A bulk donor with Rashba coupling, in a Zeeman field

In effective atomic units, H = ½p² + 0.4(σ_xp_y − σ_yp_x) − 0.05σ_z − 1/r, with Pauli matrices σ. Enclose E, the lowest level with J_z = L_z + σ_z/2 = −1/2 and even parity in z, in the 3D continuum.

Bounds, including intermediate ones, are rounded outwards (lower ones down, upper ones up), and each ε up to which W ≥ 0 is proved is rounded down. Gaps and percentages come from the printed numbers.

Without the attraction, H₀ has the lowest band ½p² − √((0.4p_y)² + (0.4p_x)² + 0.05²). At its minimum the spin makes an angle with the field whose cosine is 0.3125, and the energy is E₀ = −0.4²/2 − 0.05²/0.32 ≈ −0.08781.

Absorbing the coupling into a matrix gauge field costs at most (0.16 + 0.16)/2, so the diamagnetic inequality gives E ≥ −0.5 − 0.16 − 0.05 = −0.71. Giving 0.355p² to the attraction puts its lowest level in this sector, n = 1, at −0.5/0.71. Then the band of H₀ − 0.355p² starts at −0.4²/0.58 − 0.29·0.05²/0.32 ≥ −0.2782. Together, E ≥ −0.9825. From above, the trial function e^(−λr) with nℓ, m, spin = 1s, 0, ↓ has ⟨H⟩ = 0.5λ² − λ + 0.05, and λ = 1 gives E ≤ −0.45.

To prove E ≥ ε, show that H − ε has no negative eigenvalue. For a share t of the kinetic energy, write H − ε = [t(p² + λ²)/2 − 1/r] + W. The bracket is diagonal in the Sturmians, which are Coulomb functions with the common exponent λ and ⟨1/r⟩ = 1. Its entries are tλn − 1, with n = radial nodes + ℓ + 1, so only the first few are negative. If W ≥ 0, then W ≥ WP(PWP)⁻¹PW for any projector P (Aronszajn), and with P on a few Sturmians that leaves a finite matrix. For one function φ, with w = ⟨s, Wφ⟩ on each Sturmian s, the determinant changes sign, so that one negative eigenvalue is lifted, if ⟨φ, Wφ⟩ + Σw²/(tλn − 1) < 0. Sturmians left out of a table have w = 0.

Take t = 0.675, λ = 1.1 and ε = −0.659. Then the band of H₀ − 0.3375p² starts at −0.4²/0.65 − 0.325·0.05²/0.32 ≥ −0.24870. That is at least ε + tλ²/2 = −0.250625, so W ≥ 0. For the single Sturmian φ with nℓ, m, spin = 1s, 0, ↓,
  Wφ = [0.3575/r + 0.054 + 0.4(σ_xp_y − σ_yp_x) − 0.05σ_z]φ.
The table has each operator's element between s and φ at λ = 1. By scaling, w is their sum with the weights 0.054/1.1 ≈ 0.049091, 0.4 and −0.05/1.1 ≈ −0.045455, plus 0.3575 for s = φ.
s (nℓ, m, spin) | overlap | σ_xp_y − σ_yp_x | σ_z | w | tλn − 1 | w²/(tλn − 1)
1s, 0, ↓ | 1 | 0 | −1 | 0.45205 | −0.2575 | −0.79359
2s, 0, ↓ | −√2/2 | 0 | √2/2 | −0.066854 | 0.485 | 0.0092154
2p, −1, ↑ | 0 | −1 | 0 | −0.40000 | 0.485 | 0.32990
The last column and ⟨φ, Wφ⟩ = 0.45205 add up to −0.0024 < 0. That lifts the bracket's only negative entry, so E ≥ −0.659.

A mixture φ = Σ c·s does better, at t = 0.74, λ = 0.9 and ε = −0.616. Then the band of H₀ − 0.37p² starts at −0.4²/0.52 − 0.26·0.05²/0.32 ≥ −0.30973. That covers ε + tλ²/2 = −0.3163. With ⟨X⟩ for ⟨s, Xφ⟩ at λ = 0.9,
  w = ⟨s, Wφ⟩ = 0.234·n·c + 0.211⟨1⟩ + 0.4⟨σ_xp_y − σ_yp_x⟩ − 0.05⟨σ_z⟩.
s (nℓ, m, spin) | c | ⟨1⟩ | ⟨σ_xp_y − σ_yp_x⟩ | ⟨σ_z⟩ | w | tλn − 1 | w²/(tλn − 1)
1s, 0, ↓ | 20 | 19.865 | −7.0000 | −19.865 | 7.0648 | −0.334 | −149.44
2s, 0, ↓ | 3 | −9.0468 | −1.4142 | 9.0468 | −1.5229 | 0.332 | 6.9856
2p, −1, ↑ | 7 | 14.4444 | −20.8165 | 14.4444 | −2.7251 | 0.332 | 22.368
3s, 0, ↓ | 0 | −4.08248 | 4.04145 | 4.08248 | 0.55105 | 0.998 | 0.304
3p, −1, ↑ | 1 | −4.4444 | −4.2426 | −4.4444 | −1.7106 | 0.998 | 2.9320
3d, 0, ↓ | 1 | 3.33333 | −5.71548 | −3.33333 | −0.71419 | 0.998 | 0.511
4s, 0, ↓ | 0 | 0 | 1.0000 | 0 | 0.40000 | 1.664 | 0.0962
4p, −1, ↑ | 0 | −1.7568 | 0.25820 | −1.7568 | −0.17956 | 1.664 | 0.0194
4d, 0, ↓ | 0 | −1.3608 | −1.0000 | 1.3608 | −0.75517 | 1.664 | 0.343
4f, −1, ↑ | 0 | 0 | −1.89737 | 0 | −0.75895 | 1.664 | 0.346
Here Σ cw = 115.2 and the last column sums to −115.5. Their total is negative, so E ≥ −0.616.

Now P takes all Sturmians with n ≤ N. The upper bound is Rayleigh–Ritz's in the same shells, with its own λ, and both are checked in interval arithmetic.
N | functions | λ | t | lower | upper | gap/binding | seconds, given λ
1 | 1 | 1.1 | 0.675 | −0.658 | −0.45 | 0.40 | 0.01
2 | 3 | 1.1 | 0.64 | −0.6174 | −0.6046 | 0.024 | 0.009
3 | 6 | 1.1 | 0.64 | −0.61338 | −0.61244 | 0.0018 | 0.009
5 | 15 | 1.1 | 0.64 | −0.61318662 | −0.6131839 | 5.2e-6 | 0.009
7 | 28 | 1.1 | 0.64 | −0.6131861500 | −0.6131861441 | 1.1e-8 | 0.01
With E₀ = −0.0878125, the binding energy obeys 0.5253736441 ≤ E₀ − E ≤ 0.5253736500, and relative gaps use its lower end. The earlier lower bounds fall short of the best upper one by 18% (diamagnetic inequality), 70% (shared kinetic energy), 8.7% (one-function projection) and 0.54% (mixture).

Perturbation theory from −1/2 adds 0.05 at first order, and −0.16 (ℓ = 1) at second order. Its total, −0.61000, is above the best upper bound by 0.61% of the binding energy.

At N = 3 and λ = 1.1, a small t leaves more Sturmians with tλn < 1, and a large t makes W ≥ 0 fail sooner:
t | 1/(tλ) | W ≥ 0 is proved up to ε = | lower
0.06 | 15.2 | −0.1288 | none found
0.2 | 4.55 | −0.2273 | none found
0.4 | 2.27 | −0.3801 | −0.6151
0.64 | 1.42 | −0.6123 | −0.61338
0.81 | 1.12 | −0.9126 | −0.913

The best Ritz function's moments (uncertified), with the first trial's in brackets, are ⟨1/r⟩ ≈ 0.998 (1.00), ⟨r⟩ ≈ 1.50 (1.50), ⟨σ_xp_y − σ_yp_x⟩ ≈ −0.708 (0) and ⟨σ_z⟩ ≈ −0.544 (−1.00). The weights of ℓ = 0, 1 and 2 are 0.7651, 0.2272 and 0.0071, with the rest at higher ℓ.

Other levels, bounded the same way:
sector | level | lower | upper | level − E ≥ | ≤
J_z = 1/2, even in z | 1 | −0.67645 | −0.67644 | −0.06327 | −0.06325
J_z = 3/2, even in z | 1 | −0.30982 | −0.30981 | 0.30336 | 0.30338
J_z = −3/2, even in z | 1 | −0.28869 | −0.28868 | 0.32449 | 0.32451

The sector's lowest level of H + gσ_z is concave in g, and its slope is the mean ⟨σ_z⟩. So the chords between lower bounds at ±g and E ≤ −0.6131861441 enclose that mean.
g | lower at g | lower at −g | mean ≥ | ≤
0.01 | −0.6187332888 | −0.6078480653 | −0.555 | −0.533
0.002 | −0.6142792016 | −0.6121014595 | −0.5466 | −0.5423
0.0002 | −0.6132950803 | −0.6130773032 | −0.54469 | −0.54420